The magnetization curve of the spin-(½, 1, ½, 1) Heisenberg chain with bond pattern J, J, J′, J′

Each cell n ∈ ℤ has spins aₙ, bₙ, cₙ and dₙ of lengths ½, 1, ½ and 1 (ħ = 1), and

H = H₀ − h Sᶻ_total, with H₀ = Σₙ [aₙ·bₙ + bₙ·cₙ + 1.5 (cₙ·dₙ + dₙ·aₙ₊₁)].

Bound M, the ground state's Sᶻ per cell, for h ≥ 0.

Bounds on energies, M and h are rounded outwards (lower ones down, upper ones up). Widths come from the printed bounds.

Let e(h) be the ground-state energy per cell. At h = 1.8, the translates of

K = 0.75 a₁·b₁ + 0.25 a₂·b₂ + b₁·c₁ + 1.5 c₁·d₁ + 1.5 d₁·a₂ − 0.75 aᶻ₁ − 1.05 aᶻ₂ − 1.75 bᶻ₁ − 0.05 bᶻ₂ − 1.8 cᶻ₁ − 1.8 dᶻ₁

add up to H. The lowest sectors of K begin at −5.255 for total Sᶻ = −½ (48 states), −5.420 for ½ (48), −5.530004 for 3/2 (35) and −5.455 for 5/2 (18). So e(1.8) ≥ −5.531.

Below, L ≤ e comes in the same way from clusters of up to nine spins, with optimized weights. These are separate certificates, which are not printed, and L(1.8) = −5.4944 improves on the bound from K. A matrix-product state with ⟨H₀⟩ ≤ ε and magnetization m (both rounded safely) gives e ≤ U = ε − hm, rounded up. Reversing all spins shows that M ≥ 0 for h > 0. A ground state at h is a trial state at h′, so (h′ − h)M ≤ U(h) − L(h′), and the best h′ on each side gives the last column. A cluster certificate proves M = 3 for h > 3.823.

h | ε | m | U | L | proved M
0 | −3.6908 | 1 | −3.6908 | −3.703 | within ±1.01
0.3 | −3.6908 | 1 | −3.9908 | −3.994 | 0.959 to 1.003
0.6 | −3.6908 | 1 | −4.2908 | −4.2928 | 0.989 to 1.003
0.9 | −3.6908 | 1 | −4.5908 | −4.5925 | 0.9946 to 1.0040
1.2 | −3.6908 | 1 | −4.8908 | −4.8928 | 0.9966 to 1.0060
1.5 | −3.6908 | 1 | −5.1908 | −5.1933 | 0.997 to 1.012
1.8 | −3.6908 | 1 | −5.4908 | −5.4944 | 0.998 to 1.028
2.1 | −3.6908 | 1 | −5.7908 | −5.7992 | 0.99 to 1.27
2.4 | −2.7484 | 1.4141 | −6.1422 | −6.17 | 1.14 to 1.66
2.7 | −1.866 | 1.7596 | −6.6169 | −6.64 | 1.48 to 1.98
3 | −1.203 | 2 | −7.203 | −7.209 | 1.87 to 2.02
3.3 | −1.203 | 2 | −7.803 | −7.8069 | 1.980 to 2.050
3.6 | −0.4069 | 2.2229 | −8.4093 | −8.4179 | 2.00 to 2.64
3.9 | 2.5 | 3 | −9.2 | −9.2 | 3

The trial energy −3.6908 − h exceeds L(0.3) by at most 0.0032 and L(1.8) by at most 0.0036, so 1 − 0.0032/(h − 0.3) ≤ M ≤ 1 + 0.0036/(1.8 − h) in between. For 0.525 ≤ h ≤ 1.575, this keeps M within 0.985 to 1.016, where 1 is 1/3 of saturation. The trial state at h = 0 has, averaged over n, ⟨aᶻₙ⟩ = −0.277, ⟨bᶻₙ⟩ = 0.875, ⟨cᶻₙ⟩ = −0.277, ⟨dᶻₙ⟩ = 0.679, ⟨aₙ·bₙ⟩ = −0.604, ⟨bₙ·cₙ⟩ = −0.604, ⟨cₙ·dₙ⟩ = −0.828 and ⟨dₙ·aₙ₊₁⟩ = −0.828.

The trial energy −1.203 − 2h exceeds L(3) by at most 0.006 and L(3.6) by at most 0.0149, so 2 − 0.006/(h − 3) ≤ M ≤ 2 + 0.0149/(3.6 − h) in between. For 3.075 ≤ h ≤ 3.225, this keeps M within 1.92 to 2.04, where 2 is 2/3 of saturation. The trial state at h = 3 has, averaged over n, ⟨aᶻₙ⟩ = 0.173, ⟨bᶻₙ⟩ = 0.956, ⟨cᶻₙ⟩ = 0.173, ⟨dᶻₙ⟩ = 0.698, ⟨aₙ·bₙ⟩ = 0.027, ⟨bₙ·cₙ⟩ = 0.027, ⟨cₙ·dₙ⟩ = −0.419 and ⟨dₙ·aₙ₊₁⟩ = −0.419.

At h = 1.2, the rows 0.6 and 1.8 give (−4.2928 + 4.8908)/0.6 ≤ M ≤ (−4.8908 + 5.4944)/0.6. That interval depends on the cluster (a run of sites in the order a₁, b₁, c₁, d₁, a₂, …) as follows. The row a₁…b₂ beats the −5.531 of K on the same cluster, because K has simple weights in place of the optimal ones.

best of up to three clusters of each length, by the sum of both L | L(0.6) | L(1.8) | M(1.2) | width, as a part of saturation | time
b₁…b₂ | −4.367 | −5.702 | 0.87 to 1.36 | 16% | 0.03 s
a₁…b₂ | −4.309 | −5.516 | 0.969 to 1.042 | 2.4% | 0.09 s
a₁…c₂ | −4.2995 | −5.5007 | 0.985 to 1.017 | 1.1% | 0.1 s
b₁…a₃ | −4.2964 | −5.4971 | 0.990 to 1.011 | 0.70% | 0.4 s
first table (up to 9 spins) | −4.2928 | −5.4944 | 0.9966 to 1.0060 | 0.31% | 0.6 s

The rounded table can't prove an exactly flat plateau, but it limits how wide one can be. A state of magnetization M has ⟨H₀⟩ ≥ L + hM for every row of the first table. To be a ground state it must lie at or below every trial energy, which is possible only between the fields listed here for chosen values of M.

M | ⟨H₀⟩ ≥ | lowest h | highest h
0 | −3.703 | 0 | (−3.6908 + 3.703)/1 ≤ 0.02
1 | −3.6925 | 0 | (−2.7484 + 3.6925)/(1.4141 − 1) ≤ 2.28
2 | −1.2069 | (−1.2069 + 1.866)/(2 − 1.7596) ≥ 2.74 | (−0.4069 + 1.2069)/(2.2229 − 2) ≤ 3.59